Extinction rate of a population with infection, one-way infection, death by crowding and triplet annihilation

Each site of an infinite chain is empty (0) or holds a particle (1). Strings of adjacent sites change as follows:
1 → 0 at rate 1
10 → 11 and 01 → 11 at rate 0.5 each
10 → 11 at rate 0.25
111 → 101 at rate 2
111 → 000 at rate 1
Bound the gap α above the empty state: the supremum of the rates at which the mean particle number decays exponentially from every finite start.

Bounds are rounded outwards (lower ones down, upper ones up). The percentage width comes from the printed bounds.

Let [w] count the occurrences of a pattern w, with * for any site, and let a prime denote the expected rate of change. Empty sites can be eliminated, as in [10] = [1] − [11]. Then
[1]′ = 0.25[1] − 1.25[11] − 5[111]
[11]′ = 1.25[1] − 3.25[11] + 1.25[1*1] − 7.25[111] − 2[1111]
[1*1]′ = 1.25[11] − 2[1*1] − 2.25[111] + 1.25[1**1] − 0.5[1*11] − 0.75[11*1] − 6[1111] − [1*111] − [111*1]
[111]′ = 1.25[11] + 1.25[1*1] − 8.5[111] + 0.75[1*11] + 0.5[11*1] − 7.25[1111] − 2[11111]

Lower bounds. These equations need not close. It is enough to find a combination F, at least a multiple of the particle number, with F′ ≤ −γF in every finite configuration; then α ≥ γ.
- F = [1] has F′ = 0.25[1] − 1.25[11] − 5[111]. On the configurations 1, 11, 101, 111, 1001, 1011, 1101, 1111, −F′/F is −0.25, 0.38, −0.25, 2.25, −0.25, 0.17, 0.17, 3.19. In general −F′ + 0.25F = 1.25[11] + 5[111] ≥ 0, which does not show decay.
- F = 12[1] − 5[11] = 7[1] + 5[01] has F′ = −3.25[1] + 1.25[11] − 6.25[1*1] − 23.75[111] + 10[1111]. On the configurations 1, 11, 101, 111, 1001, 1011, 1101, 1111, −F′/F is 0.27, 0.28, 0.53, 1.43, 0.27, 0.48, 0.48, 1.80. In general −F′ − 0.27F = 0.01[1] + 0.1[11] + 6.25[101] + 20[111] + 10[0111] ≥ 0, so α ≥ 0.27.
- F = 50[1] − 24[11] − 13[1*1] + 7[111] = 20[1] + 17[01] + 13[001] + 6[011] has F′ = −17.5[1] + 8[11] + 4.75[1*1] − 106.25[111] − 16.25[1**1] + 11.75[1*11] + 13.25[11*1] + 75.25[1111] + 13[1*111] + 13[111*1] − 14[11111]. On the configurations 1, 11, 101, 111, 1001, 1011, 1101, 1111, −F′/F is 0.35, 0.36, 0.35, 1.44, 0.51, 0.39, 0.38, 1.42. In general −F′ − 0.34F = 0.17[1] + 0.82[11] + 7.21[111] + 0.33[0010] + 73[0111] + 16.25[1001] + 4.17[1011] + 13[00111] + 3[01101] + 12[01111] + 10[11100] ≥ 0, so α ≥ 0.34.

Upper bounds. Ending the process once its particles span more than 3 sites only speeds the decay. The shapes 1, 11, 101, 111 then have the generator G = [[−2.25,1.25,0,0], [2,−3.25,0,1.25], [2,0,−4.5,1.25], [0,2,3,−7.25]]. The vector f = (17, 20, 13, 12) has −Gf = (13.25, 16, 9.5, 8) ≤ 0.800f, so α ≤ 0.800. Widths 2, 4, 6, 9, 12 with f optimized give 1.10, 0.641, 0.548, 0.5191, 0.51463 (the last in 4 s).

An F with F′ ≥ −γF likewise gives α ≤ γ. Linear programs over the patterns up to each length, verified in integers, give:
length | α ≥ | α ≤ | seconds
1 | fails (≈ −0.25) | 6.00 | 0.2
2 | 0.275 | 1.25 | 0.2
3 | 0.359 | 0.920 | 0.2
4 | 0.484 | 0.674 | 0.2
5 | 0.5080 | 0.572 | 0.3
6 | 0.5125 | 0.541 | 0.7
8 | 0.51378 | 0.5206 | 11

So 0.51378 ≤ α ≤ 0.51463, a width of 0.17% of the upper bound. Of the lengths tried, 2 is the first to prove exponential extinction.